Cutting planes from counting electrons and coupling spins: 4 electrons in 6 orbitals of BAs at 1.51 Å

BAs, with its nuclei 1.51 Å apart along z. We keep 4 electrons in 6 localized ROHF/def2-SVP orbitals of the triplet, and freeze the other 34. Filled in the mean field: 1 = πx(B–As). Half filled: 2 = sp(B), 3 = πy(B–As). Empty: 4 = πx*(B–As), 5 = πy*(B–As), 6 = σ*(B–As).

H = Σ h_pq E_pq + ½ Σ (pq|rs)(E_pq E_rs − δ_qr E_ps), where E_pq = a_p†a_q + b_p†b_q, and a and b annihilate up and down electrons. Our bounds are for this finite model, defined by these rounded integrals, with h_pq = h_qp, (pq|rs) = (qp|rs) = (rs|pq) and all others zero. All energies are in millihartree.
h11 = −1380, h22 = −1330, h33 = −1392, h44 = −1130, h55 = −1121, h66 = −763, h14 = −107, h26 = −24, h35 = −96
(11|11) = 377, (11|22) = 306, (11|33) = 344, (11|44) = 358, (11|55) = 330, (11|66) = 367, (22|22) = 518, (22|33) = 316, (22|44) = 375, (22|55) = 366, (22|66) = 342, (33|33) = 383, (33|44) = 336, (33|55) = 362, (33|66) = 372, (44|44) = 389, (44|55) = 352, (44|66) = 369, (55|55) = 381, (55|66) = 367, (66|66) = 418
(12|12) = 12, (13|13) = 18, (14|14) = 86, (15|15) = 10, (16|16) = 23, (23|23) = 15, (24|24) = 38, (25|25) = 37, (26|26) = 21, (34|34) = 10, (35|35) = 89, (36|36) = 23, (45|45) = 16, (46|46) = 30, (56|56) = 30
(11|14) = 5, (11|26) = 13, (11|35) = 7, (22|14) = 99, (22|26) = −45, (22|35) = 101, (33|14) = 13, (33|26) = 12, (33|35) = 11, (44|14) = 48, (44|26) = −2, (44|35) = 42, (55|14) = 35, (55|35) = 40, (66|14) = 23, (66|26) = 6, (66|35) = 23
(12|16) = 7, (12|24) = 19, (12|46) = 4, (13|15) = −2, (13|45) = 14, (14|26) = −20, (14|35) = 68, (15|34) = 10, (15|45) = 2, (16|24) = 6, (16|46) = 1, (23|25) = 21, (23|36) = 7, (23|56) = 4, (24|46) = 15, (25|36) = 6, (25|56) = 15, (26|35) = −20, (34|45) = 3, (36|56) = 2

How far can a lower bound on the energy E of the lowest triplet be raised by linear inequalities that can be derived by hand, with no new matrix conditions? The variational 2-RDM (two-electron reduced density matrix) lower bound, or bootstrap, is a semidefinite program. Its unknowns are the one- and two-body moments (expectation values), and it minimizes ⟨H⟩ under conditions that the true state meets. The moments that it finds, the minimizer, need not be those of any state. They can be taken real, and averaged over spin rotations and the changes of orbitals' signs that leave H unchanged. For an open shell, averaging over rotations makes the program smaller but the bound weaker. We start with the sum rules ⟨N⟩ = 4, ⟨E_pq N⟩ = 4⟨E_pq⟩ and ⟨S²⟩ = 2, and with ⟨O†O⟩ ≥ 0 for every O that removes two electrons (the P condition), adds two (Q) or moves one (G). At each step we try several further conditions, and keep the cheapest that gains at least nine tenths as much as the best.

For orbital 1, say, α1 = a1†a1, β1 = b1†b1, α1′ = 1 − α1, n1 = E11, m1 = 2 − n1, q1 = n1 − 1, S1 is its spin, and s1 and d1 project on single and double occupation. A configuration lists the number of electrons in each orbital. The upper bound comes from a trial state, here the lowest triplet eigenvector, at −3559.593. Its main configurations, with their weights rounded down, are 211000 95.8%, 011200 1.5%, 110110 1.3%, 111100 1.0%, 101101 0.06%, 200011 0.04%. Numbers are computed in floating point unless they are called proved. Proved bounds are rounded outwards. Unproved energies and gains can be off by 1 in their last digit, as we round them so that they add up. Working uses the printed numbers, an expectation value given without working uses the unrounded moments, and a 0 may be a small number rounded.

Step 1. P, Q and G give −3570.780, which leaves a gap of 11.187. We show a few of the moments, rounded, in units of 10⁻⁴. We mostly pick ones that differ a lot from the trial state's, or that a test below depends on.
moment | meaning | trial state | minimizer
d5 | πy*(B–As) doubly occupied | 3 | 166
q3 | excess electrons in πy(B–As) | −140 | 3836
s3 | πy(B–As) singly occupied | 9858 | 6020
m1n4 | holes in πx(B–As) times electrons in πx*(B–As) | 863 | 1062
q3n5 | excess electrons in πy(B–As) times electrons in πy*(B–As) | −140 | −453
S1·S5 | spin correlation of πx(B–As) and πy*(B–As) | 21 | 102
E53² | a pair from πy(B–As) to πy*(B–As) | 0 | −1597
Against the trial state, the minimizer changes the terms of H that move no electrons by +10.57. Among the others, it saves most on moving a pair from πy(B–As) to πy*(B–As) (−14.22), then two electrons from πx(B–As) and πy(B–As) to πx*(B–As) and πy*(B–As) (−7.97), then an electron from πy(B–As) to πy*(B–As) (−6.14).

To find the numbered tests, we scan thousands of simple inequalities at the minimizer, and pick a few that it breaks, favouring short ones with a large estimated gain. For contrast, we sometimes add one that it meets.

(1) X = q3 + n5, the electrons in πy(B–As) and πy*(B–As) less 1, takes integer values, so X² ≥ X.
⟨X⟩ = ⟨q3 + n5⟩ = 3836 + 466 = 4302
⟨X²⟩ = ⟨1 + n5 − s3 + 2 d5 + 2 q3n5⟩ = 10000 + 466 − 6020 + 2(166) + 2(−453) = 3872
⟨½X(X − 1)⟩ = ½(3872) − ½(4302) = −215, which is impossible. The trial state gives 3.7.

(2) The spin of πx(B–As) can couple to πy*(B–As) only while that holds one electron, and S1·S5 is −¾ in a singlet and ¼ in a triplet. So S1·S5 ≤ ¼ s5.
⟨¼ s5 − S1·S5⟩ = ¼(135) − 102 ≈ −68, which is impossible. The trial state gives 14.3. Mixing in 68/82.3 ≈ 83% of the trial state would repair it, so alone it can close at most that much of the gap.

(3) X = α1′ + β1′ − α4 takes integer values, so X(X − 1) ≥ 0.
⟨½X(X − 1)⟩ = ⟨α4 + α1′β1′ − α1′α4 − β1′α4⟩ = 276 + 104 − 276 − 255 = −151, which is impossible. The trial state gives 5.7.

A condition's cost is its number of Lagrange multipliers: one for an equation or inequality, and r(r + 1)/2 for each spin block with r rows, which makes 2034 for P, Q and G. Its gain is the rise in the bound when we add it and solve again.
condition | cost | gain
(1) alone | 1 | 0.568
(2) alone | 1 | 0.298
(3) alone | 1 | 0.386
(1) for every choice of orbitals | 15 | 1.175
(2) for every choice of orbitals | 30 | 0.574
(3) for every choice of orbitals | 30 | 0.974
We keep (1) for every choice of orbitals, and the gap falls to 10.012.

Step 2.
moment | meaning | trial state | minimizer
d5 | πy*(B–As) doubly occupied | 3 | 196
q3 | excess electrons in πy(B–As) | −140 | 3895
s3 | πy(B–As) singly occupied | 9858 | 5688
S3·S4 | spin correlation of πy(B–As) and πx*(B–As) | 27 | 117
E53² | a pair from πy(B–As) to πy*(B–As) | 0 | −1773

(4) The spin of πy(B–As) can couple to πx*(B–As) only while that holds one electron. So S3·S4 ≤ ¼ s4.
⟨¼ s4 − S3·S4⟩ = ¼(85) − 117 ≈ −96, which is impossible. The trial state gives 34. So alone it can close at most 96/130 ≈ 74% of the gap.

(5) While πy(B–As) holds one electron, the other orbitals have spin ½ or 3/2, to make 1 in all. Then S3·S = ½(S² + S3² − (S − S3)²) is 1 or −½. So S3·S ≤ s3.
⟨S3·S⟩ = ⟨¾ s3 + S1·S3 + S2·S3 + S3·S4 + S3·S5 + S3·S6⟩ = ¾(5688) + 182 + 1403 + 117 + (−35) + 1 = 5934
⟨s3 − S3·S⟩ = 5688 − 5934 = −246, which is impossible. The trial state gives 1.5.

(6) W = S2·S5 − 3 S1·S5 vanishes unless πy*(B–As) has an unpaired electron. If only orbital 2 has one too, W ≥ −¾, and if only 1 has, W ≥ −¾. If both have, W is −½ in the quartet and ½ ± ½√13 in the doublets. So, rounding down, W ≥ −(11/8) s5.
⟨(11/8) s5 + S2·S5 − 3 S1·S5⟩ = (11/8)(60) + (−153) − 3(101) = −373.5, which is impossible. The trial state gives 160. So alone it can close at most 373.5/533.5 ≈ 70% of the gap.

condition | cost | gain
(4) alone | 1 | 0.739
(5) alone | 1 | 0.681
(6) alone | 1 | 0.844
(4), (5) and (6) | 3 | 1.914
(5) for every choice of orbitals | 6 | 0.916
(4) for every choice of orbitals | 30 | 1.458
(3) for every choice of orbitals | 30 | 0.193
(2) for every choice of orbitals | 30 | 1.458
(6) for every choice of orbitals | 120 | 1.381
The last addition has raised the gain of (2) for every choice of orbitals from 0.574 to 1.458. We keep (4), (5) and (6), and the gap falls to 8.098.

Step 3.
moment | meaning | trial state | minimizer
d5 | πy*(B–As) doubly occupied | 3 | 138
q3 | excess electrons in πy(B–As) | −140 | 3996
m1q3 | holes in πx(B–As) times excess electrons in πy(B–As) | −137 | 4021
S1·S2 | spin correlation of πx(B–As) and sp(B) | −75 | 1055
E53² | a pair from πy(B–As) to πy*(B–As) | 0 | −1481

(7) W = 3 S3·S5 − 5 S1·S5 vanishes unless πy*(B–As) has an unpaired electron. If only orbital 3 has one too, W ≥ −9/4, and if only 1 has, W ≥ −5/4. If both have, W is −½ in the quartet and −3 or 4 in the doublets. So W ≥ −3 s5.
⟨3 s5 + 3 S3·S5 − 5 S1·S5⟩ = 3(155) + 3(−138) − 5(50) = −199, which is impossible. The trial state gives 320. So alone it can close at most 199/519 ≈ 38% of the gap.

(8) X = β3 + α4 + β5 − α1′ takes integer values, so X(X − 1) ≥ 0.
⟨½X(X − 1)⟩ = ⟨α1′ − α1′β3 − α1′α4 − α1′β5 + β3α4 + β3β5 + α4β5⟩ = 2461 − 2296 − 246 − 150 + 89 + 0 + 71 = −71, which is impossible. The trial state gives 24.5. So alone it can close at most 71/95.5 ≈ 74% of the gap.

(9) Let T = S1 + S4, the spin of πx(B–As) and πx*(B–As), and R = S − T. They must couple to spin 1, so T·S = ½(S² + T² − R²) is 0 if T² = 0, and otherwise has these ranges: T² = ¾, −½ to 1; T² = 2, −1 to 2. So 4 T² − 3 T·S ≥ 0.
⟨T²⟩ = ⟨¾ s1 + ¾ s4 + 2 S1·S4⟩ = ¾(4585) + ¾(160) + 2(−118) ≈ 3323
⟨T·R⟩ = ⟨S1·S2 + S1·S3 + S1·S5 + S1·S6 + S2·S4 + S3·S4 + S4·S5 + S4·S6⟩ = 1055 + 181 + 50 + (−2) + (−73) + 40 + (−26) + 1 = 1226
With T·S = T² + T·R, ⟨4 T² − 3 T·S⟩ = ⟨T² − 3 T·R⟩ = 3323 − 3(1226) = −355, which is impossible. The trial state gives 386. So alone it can close at most 355/741 ≈ 48% of the gap.

condition | cost | gain
(7) alone | 1 | 0.145
(8) alone | 1 | 0.395
(9) alone | 1 | 0.287
(9) for every choice of orbitals | 15 | 0.423
(2) for every choice of orbitals | 30 | 0.044
(3) for every choice of orbitals | 30 | 0.196
(7) for every choice of orbitals | 120 | 0.159
The last addition has cut the gain of (2) for every choice of orbitals from 1.458 to 0.044. We keep (8) alone, and the gap falls to 7.703.

Step 4.
moment | meaning | trial state | minimizer
q3 | excess electrons in πy(B–As) | −140 | 3944
s3 | πy(B–As) singly occupied | 9858 | 5885
q2n4 | excess electrons in sp(B) times electrons in πx*(B–As) | −8 | −208
E21² | a pair from πx(B–As) to sp(B) | 0 | −100
E53² | a pair from πy(B–As) to πy*(B–As) | 0 | −1514
Against the trial state, the minimizer changes the terms of H that move no electrons by +8.33. Among the others, it saves most on moving a pair from πy(B–As) to πy*(B–As) (−13.48), then two electrons from πx(B–As) and πy(B–As) to πx*(B–As) and πy*(B–As) (−5.75), then an electron from πy(B–As) to πy*(B–As) (−4.58).

(10) An orbital that is empty or doubly occupied acts as a spin ½ (Anderson's pseudospin), which adding a pair flips. W = ¼[(n1 − 1)(n2 − 1) − (E12² + E21²)] is a product of the pseudospins of πx(B–As) and sp(B). It is ¼ or −¾ if neither is singly occupied, and otherwise 0. So W ≤ ¼(1 − s2).
⟨¼(1 − s2) − W⟩ = ⟨¼ − ¼ q2 − ¼ s2 + ¼ m1q2 + ½ E21²⟩ = 2500 − ¼(−24) − ¼(9907) + ¼(−175) + ½(−100) = −64.5, which is impossible. The trial state gives 4.5.

(11) X = α2 + β2 + α4 + α5 − 1 takes integer values, so X(X − 1) ≥ 0.
⟨½X(X − 1)⟩ = ⟨1 − α2 − β2 − α4 − α5 + α2β2 + α2α4 + β2α4 + α2α5 + β2α5 + α4α5⟩ = 10000 − 4988 − 4988 − 231 − 232 + 34 + 39 + 88 + 40 + 89 + 38 = −111, which is impossible. The trial state gives 32. So alone it can close at most 111/143 ≈ 78% of the gap.

(12) Let T = S2 + S4 + S5, the spin of sp(B), πx*(B–As) and πy*(B–As), and X = s2 − s4 − s5. If just 2 is singly occupied, X = 1 and a spin is left over, so T² ≥ ¾. Otherwise X ≤ 0. So T² ≥ ¾X.
⟨T² − ¾X⟩ = ⟨(3/2) s4 + (3/2) s5 + 2 S2·S4 + 2 S2·S5 + 2 S4·S5⟩ = (3/2)(121) + (3/2)(170) + 2(−73) + 2(−75) + 2(−54) = 32.5, so it holds. The trial state gives 551.

condition | cost | gain
(10) alone | 1 | 0.017
(11) alone | 1 | 0.586
(9) alone | 1 | 0.012
(9) for every choice of orbitals | 15 | 0.036
(10) for every choice of orbitals | 30 | 0.069
(11) for every choice of orbitals | 60 | 0.623
(12) for every choice of orbitals | 60 | 0.000
We keep (11) alone, and the gap falls to 7.117.

In one more step we solve with 9 conditions, but the one that we would keep narrows the gap by under 1%. We stop without it.

Erdahl's T1 condition is ⟨O†O + OO†⟩ ≥ 0 for any sum O of products of three annihilators. The three-body terms cancel. T2 is like T1, but for products of a creator followed by two annihilators. T2′ extends T2 by letting each of its two squares add its own single annihilators, on any of the same orbitals, to O.
These four additions cost 20, and close 36% of the gap. Leaving out each addition in turn would lose 3.021, 0.740, 0.757 and 0.586. For comparison, P, Q and G would leave 7.336 with all of T1 at a cost of 2695, or 2.011 with all of T2′ at a cost of 30201. On top of all of T2′, our inequalities would still gain 0.827, so it doesn't imply them all.

For the member of the multiplet with Sz = S, which S₊ annihilates, instead of the average over rotations, P, Q and G alone would cost 5772 and leave an energy gap of 0.651.

For the conditions that we kept, the Lagrange multipliers write H as a constant plus terms with nonnegative expectation values (a sum-of-squares certificate, too long to print). Rounding them and the trial state, checking in exact arithmetic and rounding the result outwards proves −3566.711 ≤ E ≤ −3559.592.
Evaluating the certificate in the trial state shows where the remaining gap is, rounded so as to add up: 2.976 in P, 0.542 in Q, 2.577 in G, 0.083 in (1) for every choice of orbitals, 0.417 in (4), (5) and (6), 0.276 in (8) and 0.246 in (11).